Checking a proposed bound for the XY model on a tree of five sites

Each site has a spin ½ with Pauli matrices X, Y, Z, and a string is a product of these. A bound on the lowest eigenvalue E₀ is claimed by adding the numbered lines. Is the proof sound, and is the claim true?
  (a) H = 2X₁X₂ + 2X₂X₃ + 3X₂X₄ + 2X₄X₅ + 2Y₁Y₂ + 2Y₂Y₃ + 2Y₂Y₄ + 3Y₄Y₅
    (1) 2X₁X₂ + 2Y₂Y₃ ≥ −2√2, as these anticommute
    (2) 2Y₁Y₂ + 2X₂X₃ ≥ −2, as when one string is ±1 the rest have mean 0
    (3) 3X₂X₄ + 3Y₄Y₅ ≥ −3, as when one string is ±1 the rest have mean 0
    (4) 2Y₂Y₄ + 2X₄X₅ ≥ −2√2, as these anticommute
    Claim: E₀ ≥ −5 − 4√2
  (b) H = −2X₁X₂ − 2X₂X₃ + X₂X₄ − 2X₄X₅ + 3Y₁Y₂ + 3Y₂Y₃ + 2Y₂Y₄ + 3Y₄Y₅
    (1) −2X₁X₂ + 3Y₂Y₃ ≥ −√13, as these anticommute
    (2) 3Y₁Y₂ ≥ −3
    (3) X₂X₄ + 3Y₄Y₅ ≥ −√10, as these anticommute
    (4) 2Y₂Y₄ − 2X₄X₅ ≥ −2√2, as these anticommute
    Claim: E₀ ≥ −3 − 2√2 − √10 − √13
  (c) H = −3X₁X₂ − 3X₂X₃ − X₂X₄ − 2X₄X₅ − Y₁Y₂ − Y₂Y₃ − Y₂Y₄ − 3Y₄Y₅
    (1) −Y₂Y₃ ≥ −1
    (2) −Y₁Y₂ − 3X₂X₃ ≥ −√10, as these anticommute
    (3) −X₂X₄ − 3Y₄Y₅ ≥ −√10, as these anticommute
    (4) −3X₁X₂ − Y₂Y₄ − 2X₄X₅ ≥ −√14, as these anticommute
    Claim: E₀ ≥ −1 − 2√10 − √14

Proved bounds are rounded outwards (lower ones down, upper ones up). Percentages come from the rounded numbers as printed.

(a) Line by line:
(1) (2X₁X₂ + 2Y₂Y₃)² = 8, so the minimum is −2√2.
(2) (2Y₁Y₂ + 2X₂X₃)² = 8, so the minimum is −2√2, not −2. It is reached where no one string is ±1.
(3) (3X₂X₄ + 3Y₄Y₅)² = 18, so the minimum is −3√2, not −3. It is reached where no one string is ±1.
(4) (2Y₂Y₄ + 2X₄X₅)² = 8, so the minimum is −2√2.
The left sides add up to H. With lines (2) and (3) corrected, the argument proves only E₀ ≥ −2√2 − 2√2 − 3√2 − 2√2 = −9√2 ≥ −12.7280, against the claimed −5 − 4√2 ≈ −10.6569.

For an upper bound, start from the uniform mixture with X₁X₂ = Y₁Y₂ = X₄X₅ = Y₄Y₅ = −1. With c = cos θ and s = sin θ, U = exp(iθG/2) has U†PU = cP + i·sPG if P anticommutes with G. Apply U in turn for
  G = Y₁Z₂X₃, c₁ = 21/29, s₁ = 20/29
  G = X₂Z₄Y₅, c₂ = 4/5, s₂ = 3/5
  G = X₁Z₂Y₃, c₃ = 15/17, s₃ = −8/17
  G = Y₂Z₄X₅, c₄ = 12/13, s₄ = −5/13
Only products of the fixed strings have nonzero means in the starting state, so ⟨X₁X₂⟩ = −c₃c₄ = −180/221, ⟨X₂X₃⟩ = −s₁c₄ = −240/377, ⟨X₂X₄⟩ = −s₂c₃ = −9/17, ⟨X₄X₅⟩ = −c₄ = −12/13, ⟨Y₁Y₂⟩ = −c₁c₂ = −84/145, ⟨Y₂Y₃⟩ = s₃ = −8/17, ⟨Y₂Y₄⟩ = s₄ = −5/13, ⟨Y₄Y₅⟩ = −c₂ = −4/5. This gives ⟨H⟩ = 2·(−180/221) + 2·(−240/377) + 3·(−9/17) + 2·(−12/13) + 2·(−84/145) + 2·(−8/17) + 2·(−5/13) + 3·(−4/5) ≤ −11.6055. That is below the claimed bound, so the claim is false.

Hence −12.7280 ≤ E₀ ≤ −11.6055, a gap of 9.7% of the trial energy's depth below the spectrum's mean (at 0). Numerically (uncertified) E₀ ≈ −11.9384, so the lower bound has 70% of the slack.

(b) Line by line:
(1) (−2X₁X₂ + 3Y₂Y₃)² = 13, so the minimum is −√13.
(2) (3Y₁Y₂)² = 9, so the minimum is −3.
(3) (X₂X₄ + 3Y₄Y₅)² = 10, so the minimum is −√10.
(4) (2Y₂Y₄ − 2X₄X₅)² = 8, so the minimum is −2√2.
The left sides add up to H − (−2X₂X₃), not to H. With the missing term bounded by its size, the argument proves only E₀ ≥ −√13 − 3 − √10 − 2√2 − 2 = −5 − 2√2 − √10 − √13 ≥ −14.5963, against the claimed −3 − 2√2 − √10 − √13 ≈ −12.5963.

For an upper bound, take these blocks side by side (unnormalized, with Z = 1 on ↑):
  5|↑↑↑⟩ − 4i|↑↑↓⟩ + 2i|↑↓↑⟩ + 4|↑↓↓⟩ − 4i|↓↑↑⟩ − 2|↓↑↓⟩ + 4|↓↓↑⟩ − 5i|↓↓↓⟩ on sites 1, 2 and 3, with ⟨X₂⟩ = 0, ⟨Y₂⟩ = 52/61, ⟨X₁X₂⟩ = ⟨X₂X₃⟩ = 24/61, ⟨Y₁Y₂⟩ = ⟨Y₂Y₃⟩ = −56/61
  3|↑↑⟩ + i|↑↓⟩ − i|↓↑⟩ + 3|↓↓⟩ on sites 4 and 5, with ⟨X₄⟩ = 0, ⟨Y₄⟩ = −3/5, ⟨X₄X₅⟩ = 4/5, ⟨Y₄Y₅⟩ = −1
A term's mean is the product of its parts' means in the blocks. This gives ⟨H⟩ = −2·(24/61) − 2·(24/61) − 2·(4/5) + 3·(−56/61) + 3·(−56/61) + 2·(52/61)·(−3/5) + 3·(−1) = −775/61 ≤ −12.7049. That is below the claimed bound, so the claim is false.

Hence −14.5963 ≤ E₀ ≤ −12.7049, a gap of 15% of the trial energy's depth below the spectrum's mean (at 0). Numerically E₀ ≈ −12.8702, so the lower bound has 91% of the slack.

(c) Line by line:
(1) (−Y₂Y₃)² = 1, so the minimum is −1.
(2) (−Y₁Y₂ − 3X₂X₃)² = 10, so the minimum is −√10.
(3) (−X₂X₄ − 3Y₄Y₅)² = 10, so the minimum is −√10.
(4) X₁X₂ and X₄X₅ commute, and leave the cross term 2(−3X₁X₂)(−2X₄X₅) = 12X₁X₂X₄X₅. The square is 14 + 12X₁X₂X₄X₅, so the minimum is −√26, not −√14.
The left sides add up to H. With line (4) corrected, the argument proves only E₀ ≥ −1 − √10 − √10 − √26 = −1 − 2√10 − √26 ≥ −12.4236, against the claimed −1 − 2√10 − √14 ≈ −11.0662.

For an upper bound, take these blocks side by side:
  2|↑↑↑⟩ + 3|↑↑↓⟩ + 4|↑↓↑⟩ + 3|↑↓↓⟩ + 3|↓↑↑⟩ + 4|↓↑↓⟩ + 3|↓↓↑⟩ + 2|↓↓↓⟩ on sites 1, 2 and 3, with ⟨X₂⟩ = 17/19, ⟨Y₂⟩ = 0, ⟨X₁X₂⟩ = ⟨X₂X₃⟩ = 18/19, ⟨Y₁Y₂⟩ = ⟨Y₂Y₃⟩ = 6/19
  |↑↑⟩ + 6|↑↓⟩ + 6|↓↑⟩ + |↓↓⟩ on sites 4 and 5, with ⟨X₄⟩ = 12/37, ⟨Y₄⟩ = 0, ⟨X₄X₅⟩ = 1, ⟨Y₄Y₅⟩ = 35/37
This gives ⟨H⟩ = −3·(18/19) − 3·(18/19) − (17/19)·(12/37) − 2 − 6/19 − 6/19 − 3·(35/37) = −8045/703 ≤ −11.4438. That is below the claimed bound, so the claim is false.

Hence −12.4236 ≤ E₀ ≤ −11.4438, a gap of 8.6% of the trial energy's depth below the spectrum's mean (at 0). Numerically E₀ ≈ −11.5393, so the lower bound has 90% of the slack.